Ground-state energy in 6 dimensions of jellium with the Riesz repulsion 1/r⁴

Identical classical particles lie in 6 dimensions at mean density 1, with the pair energy v(r) = 1/r⁴. A uniform neutralizing background removes the k = 0 Fourier component. Bound e₀, the infimum of the energy per particle e over all periodic configurations, with any cell and any number of particles in it.

Bounds are rounded outwards (lower ones down, upper ones up). Gaps come from the printed bounds, and shares of the slack are rounded so that they add up.

The potential is a mixture of Gaussians, v = ∫ exp(−τr²) dμ with dμ = τ dτ. Each is positive and has a positive transform, so it contributes at least the larger of 0 and [(π/τ)³ − 1]/2, before the background is subtracted. So split v at τ = π into the narrow part s = Γ(2, πr²)/(Γ(2) r⁴) and the wide part w, with ŵ(k) = ∫₀^π (π/τ)³ exp(−π²k²/τ) dμ. Poisson summation gives
e = b + ½ Σ n s(r) + ½ Σ m ŵ(k),
where n is the mean number of partners at distance r, m ≥ 0 is the Bragg intensity at |k| > 0 (1 for each reciprocal vector of a lattice), and transforms use exp(−2πik·x). Both sums are nonnegative, as in Onsager's argument, so e₀ ≥ b = [−ŝ(0) − w(0)]/2 ≈ (−9.869604 − 4.934802)/2, which rounds down to −7.40221. Here v obeys Newton's theorem, so charges can be smeared over balls of unit volume instead. Their radius is a = 0.76053, and Lieb and Narnhofer's bound is −(9/4)/a⁴ ≥ −6.726.

The lowest six of 8 crystals, with both sums taken over all shells and their tails bounded:
crystal | first two r (n) | ½ Σ n s | first two k (m) | ½ Σ m ŵ | e, at most
E₆ | 1.29 (72), 1.825 (270) | 0.4363 | 1.265 (54), 1.55 (72) | 0.3717 | −6.5942
E₆* | 1.265 (54), 1.55 (72) | 0.44388 | 1.29 (72), 1.825 (270) | 0.36654 | −6.5917
D₆⁺ | 1.225 (32), 1.414 (60) | 0.46888 | 1.225 (32), 1.414 (60) | 0.39083 | −6.5424
D₆ | 1.26 (60), 1.782 (252) | 0.4930 | 1.122 (12), 1.375 (64) | 0.4404 | −6.4688
D₆* | 1.122 (12), 1.375 (64) | 0.5380 | 1.26 (60), 1.782 (252) | 0.4112 | −6.4530
A₆ | 1.203 (42), 1.701 (210) | 0.6070 | 1.089 (14), 1.406 (42) | 0.5462 | −6.2490

The sums can't both be small. For any radial Schwartz function g, Σ n g(r) − Σ m ĝ(k) = ĝ(0) − g(0), so g ≤ s and ĝ ≥ −ŵ give Cohn and Kumar's bound e₀ ≥ b + [ĝ(0) − g(0)]/2. One shell, the same in r and k, satisfies this identity for every cubic in x = πr² times e⁻ˣ if 2x² − 15x + 20 = 0 and n = m = eˣ/((2/3)x − 1). The larger root is x = 5.766, so r = 1.3547 and n = 112.2. A cubic can thus gain at most (112.2/2)(0.006295 + 0.005364), which rounds up to 0.655. With x = πr² and y = πk², the transform takes x, x², x³ times e⁻ˣ to 3 − y, 12 − 8y + y², 60 − 60y + 15y² − y³ times e⁻ʸ. So
g = (−0.429 + 0.118x + 0.248x² − 0.0339x³) e⁻ˣ has
ĝ = (0.867 − 0.068y − 0.2605y² + 0.0339y³) e⁻ʸ.
Interval arithmetic proves both inequalities for this pair, which gains 0.648: e₀ ≥ −6.76.

Optimized polynomials, verified in the same way. Gaps are relative to the correlation energy, 6.594, by which the upper bound undercuts the 0 of uncorrelated particles. The shells (uncertified) are the first with a weight over 0.001 in the relaxed optimum, the cheapest n, m ≥ 0 that obey Poisson's formula to that degree. No configuration need have them.
degree | r (n) | k (m) | lower bound | gap | seconds
3 | 1.355 (112) | 1.355 (112) | −6.749 | 2.3% | 0.05
7 | 1.321 (89), 2 (670) | 1.321 (89), 2 (670) | −6.6731 | 1.2% | 0.07
11 | 1.317 (86.1), 1.957 (518) | 1.317 (86.1), 1.957 (518) | −6.6632 | 1.0% | 0.08
19 | 1.315 (85.3), 1.943 (470) | 1.315 (85.3), 1.943 (470) | −6.6606 | 1.0% | 0.1
31 | 1.315 (85.3), 1.942 (467) | 1.315 (85.3), 1.942 (467) | −6.6604 | 1.0% | 0.2
So −6.6604 ≤ e₀ ≤ −6.5942.

On the E₆ crystal, the slack n (s − g)/2 or m (ŵ + ĝ)/2 of the last g is shared as 6.2% at r = 1.29, 12.7% at r = 1.825, 2.8% at r = 2.235, 20.5% at k = 1.265, 53.6% at k = 1.55, 1.5% at k = 2.001 and 2.7% farther out.

With the g of degree 31, Σ n (s − g) is at most twice the gap of 0.0662 in any configuration at least as good as the best crystal here. For r ≤ 1.05, s − g ≥ 0.058, so a particle averages at most 2.3 partners there, where an ideal gas has 6.9.